Ising model on the ruby lattice, with J₁, J₂, J₃ and h

The infinite ruby lattice has sites (−1,−1), (2,−1), (1,1), (3,1), (−1,2), (1,3), repeated with periods (5,0) and (0,5), with metric R² = x² + xy + y². Each site has a spin σ = ±1, and H = Σ J σᵢσⱼ − Σ h σᵢ, counting each pair once, with couplings labelled by symmetry class.

class | R² | example | pairs per site
1 | 3 | (2,−1) to (1,1) | 1
2 | 4 | (1,1) to (3,1) | 1
3 | 7 | (4,−1) to (1,1) | 1

Bound the ground-state energy per site, E₀, for (J₁, J₂, J₃, h) = (3, 3, 1, 9), (4, 1, 2, 11), (−3, 1, 1, 1), (3, 1, −2, 5), (4, 1, −1, 1) and (−3, 1, −1, 1).

With spatial averages M = ⟨σ⟩ and C = ⟨σᵢσⱼ⟩, the energy per site is E = J₁C₁ + J₂C₂ + J₃C₃ − hM. An inequality that holds in every state of a small cluster can be averaged over all the cluster's symmetry images. That makes it a linear constraint on these moments in any configuration, periodic or not. Below, a, b, c, … are the values on a cluster's sites, in order, and brackets give the classes of their pairs. Each step adds a constraint that the last optimum violates, and minimizes E again. The steps were picked from a wider search, with the final certificate known.

For (3, 3, 1, 9), E = −9M + 3C₁ + 3C₂ + C₃. Term by term, E ≥ −16 at the moments (M, C₁, C₂, C₃) = (1, −1, −1, −1).
On the pair a (1,1), b (3,1) [in class 2], L₁ = ⟨(1−a)(1−b)⟩ = 1 − 2M + C₂ ≥ 0. It was −2 at the last optimum; now linear programming gives E ≥ −10 at (1, −1, 1, −1).
On (2,−1), (1,1) [in class 1], L₂ = ⟨(1−a)(1−b)⟩ = 1 − 2M + C₁ ≥ 0. It was −2; now E ≥ −7 at (0, −1, −1, −1).
On the right triangle a (2,−1), b (1,1), c (3,1) [ab in class 1; bc in 2; ac in 3], ⟨(a+b+c)²⟩ = 3 + 2C₁ + 2C₂ + 2C₃ ≥ 1, as the sum is odd, so L₃ = 1 + C₁ + C₂ + C₃ ≥ 0. It was −2; now E ≥ −11/2 at (1/2, 0, 0, −1).
On (4,−1), (1,1) [in class 3], L₄ = ⟨(1−a)(1−b)⟩ = 1 − 2M + C₃ ≥ 0. It was −1; now E ≥ −16/3 at (1/3, −1/3, −1/3, −1/3).
On the rectangle a (2,−1), b (4,−1), c (1,1), d (3,1) [ac, bd in 1; ab, cd in 2; ad, bc in 3], ⟨(a+b+c+d−1)²⟩ = 5 − 8M + 4C₁ + 4C₂ + 4C₃ ≥ 1, so L₅ = 1 − 2M + C₁ + C₂ + C₃ ≥ 0. It was −2/3; now E ≥ −5 at (0, −1, −1, 1).
On (1,1), (3,1), (1,3) [all pairs in class 2], (a+b+c)² ≥ 1 gives L₆ = 1 + 3C₂ ≥ 0. It was −2; now E ≥ −14/3 at (1/3, −1/3, −1/3, 1/3).
The certificate is E + 14/3 = (3/2)L₁ + 2L₂ + L₅ + (1/6)L₆, in which no term is negative. From above, a search of periodic cells suggests σ = −1 only at (−1,−1), (1,1), (2,4), (3,6), with periods (5,0), (−5,10) (12-site cell). Per cell 8 of 12, 8 of 12 and 4 of 12 pairs are antiparallel, which matches the optimum, so E₀ = −14/3.
Relative to the ordering energy (a uniformly random configuration’s energy minus this one’s), 14/3, the gap went 243%, 114%, 50%, 18%, 14%, 7.1%, 0, and dropping one constraint reopens it to 29% (L₁), 71% (L₂), 14% (L₅) or 7.1% (L₆). For general couplings the multipliers are (h − 2J₁)/2 on L₁, J₁ − J₃ on L₂, J₃ on L₅ and (2J₁ + 2J₂ − 2J₃ − h)/6 on L₆. Varying h alone, the proof holds for 6 ≤ h ≤ 10. Below 6 the structure is beaten by σ = −1 only where y ≡ 1, 4, 7, 8 mod 10 (12-site cell), with moments (0, −1, −1/3, 1/3). Above 10 it is beaten by σ = −1 only at (−1,−3), (1,1), (2,4), with periods (5,0), (−5,10) (12-site cell), with moments (1/2, 0, 0, 0).

For (4, 1, 2, 11), E = −11M + 4C₁ + C₂ + 2C₃. With L₁ to L₆, E ≥ −11/2 at (1/2, 0, 0, 0).
The certificate is E + 11/2 = (1/4)L₁ + (13/4)L₂ + (5/4)L₄ + (3/4)L₅. Take σ = −1 only at (−1,−3), (1,1), (2,4), with periods (5,0), (−5,10) (12-site cell). Per cell 6 of 12, 6 of 12 and 6 of 12 pairs are antiparallel, which matches the optimum, so E₀ = −11/2.
Relative to the ordering energy, 11/2, dropping one constraint reopens the gap to 3.0% (L₁), 118% (L₂), 45% (L₄) or 9.1% (L₅). The simpler choice of σ = −1 only where x ≡ 2, 4 mod 5 (6-site cell) has moments (0, −1, 1, −1), so the certificate's nonzero term is L₁ = 2, and it lies (1/4)·2 = 1/2 above the lower bound.

For (−3, 1, 1, 1), E = −M − 3C₁ + C₂ + C₃. With L₁ to L₆, E ≥ −13/3 at (0, 1, −1/3, −1).
On the sites of L₃, (a−b+c)² ≥ 1 gives L₇ = 1 − C₁ − C₂ + C₃ ≥ 0. It was −2/3; now E ≥ −4 at (1/3, 1, −1/3, −1/3).
The certificate is E + 4 = (1/2)L₄ + (1/2)L₆ + (1/2)L₇ + (5/2)(1 − C₁). Take σ = −1 only where x − y ≡ 0 mod 3 (18-site cell). Per cell 0 of 18, 12 of 18 and 12 of 18 pairs are antiparallel, which matches the optimum, so E₀ = −4.
Relative to the ordering energy, 4, the gap went 8.3%, 0, and dropping one constraint reopens it to 25% (L₆) or 8.3% (L₇). Dropping just L₄ costs nothing. As C₃ = −1/3 + (1/3)L₆ + L₇ − (1 − C₁), any configuration within ε of E₀ has −1/3 − (2/5)ε ≤ C₃ ≤ −1/3 + 2ε.

For (3, 1, −2, 5), E = −5M + 3C₁ + C₂ − 2C₃. With L₁ to L₇, E ≥ −16/3 at (0, −1, −1/3, 1).
On the sites of L₃, (a+b−c)² ≥ 1 gives L₈ = 1 + C₁ − C₂ − C₃ ≥ 0. It was −2/3; now E ≥ −5 at (1/3, −1/3, −1/3, 1).
The certificate is E + 5 = (5/2)L₂ + (1/2)L₆ + (1/2)L₈ + (3/2)(1 − C₃). Take σ = −1 only where x + y ≡ 2, 3 mod 5 (6-site cell). Per cell 4 of 6, 4 of 6 and 0 of 6 pairs are antiparallel, which matches the optimum, so E₀ = −5.
Relative to the ordering energy, 5, the gap went 6.7%, 0, and dropping one constraint reopens it to 6.7% (L₂), 20% (L₆) or 6.7% (L₈). For general couplings the multipliers are h/2 on L₂, (2J₁ + 2J₂ − h)/6 on L₆, (2J₁ − h)/2 on L₈ and (h − 2J₁ − 2J₃)/2 on (1 − C₃). Varying h alone, the proof holds for 2 ≤ h ≤ 6. Below 2 the structure is beaten by σ = −1 only where y ≡ 1, 4, 7, 8 mod 10 (12-site cell), with moments (0, −1, −1/3, 1/3).

For (4, 1, −1, 1), E = −M + 4C₁ + C₂ − C₃. With L₁ to L₈, E ≥ −14/3 at (0, −1, −1/3, 1/3).
The certificate is E + 14/3 = (1/2)L₂ + (2/3)L₆ + L₈ + (5/2)(1 + C₁). Take σ = −1 only where y ≡ 1, 4, 7, 8 mod 10 (12-site cell). Per cell 12 of 12, 8 of 12 and 4 of 12 pairs are antiparallel, which matches the optimum, so E₀ = −14/3.
Relative to the ordering energy, 14/3, dropping one constraint reopens the gap to 29% (L₆) or 14% (L₈). Dropping just L₂ costs nothing. As M = −(1/2)L₂ + (1/2)(1 + C₁), any configuration within ε of E₀ has −ε ≤ M ≤ (1/5)ε.

For (−3, 1, −1, 1), E = −M − 3C₁ + C₂ − C₃. With L₁ to L₈, E ≥ −14/3 at (1/3, 1, −1/3, 1).
On the sites of L₃, (b+c−a)² ≥ 1 gives L₉ = 1 − C₁ + C₂ − C₃ ≥ 0. It was −4/3; now E ≥ −4 at (1, 1, 1, 1).
The certificate is E + 4 = (1/2)L₁ + (1/2)L₉ + (5/2)(1 − C₁) + (1/2)(1 − C₃). Take σ = +1 everywhere. Per cell 0 of 6, 0 of 6 and 0 of 6 pairs are antiparallel, which matches the optimum, so E₀ = −4.
Relative to the ordering energy, 4, the gap went 17%, 0, and dropping one constraint reopens it to 17% (L₉). Dropping just L₁ costs nothing. For general couplings the multipliers are h/2 on L₁, (2J₂ − h)/2 on L₉, (h − 2J₁ − 2J₂)/2 on (1 − C₁) and (h − 2J₂ − 2J₃)/2 on (1 − C₃). Varying J₂ alone, the proof holds for 1/2 ≤ J₂ ≤ 3/2. Above 3/2 the structure is beaten by σ = −1 only where x − y ≡ 0 mod 3 (18-site cell), with moments (1/3, 1, −1/3, −1/3).

The searches whose results were kept took 0.5 s.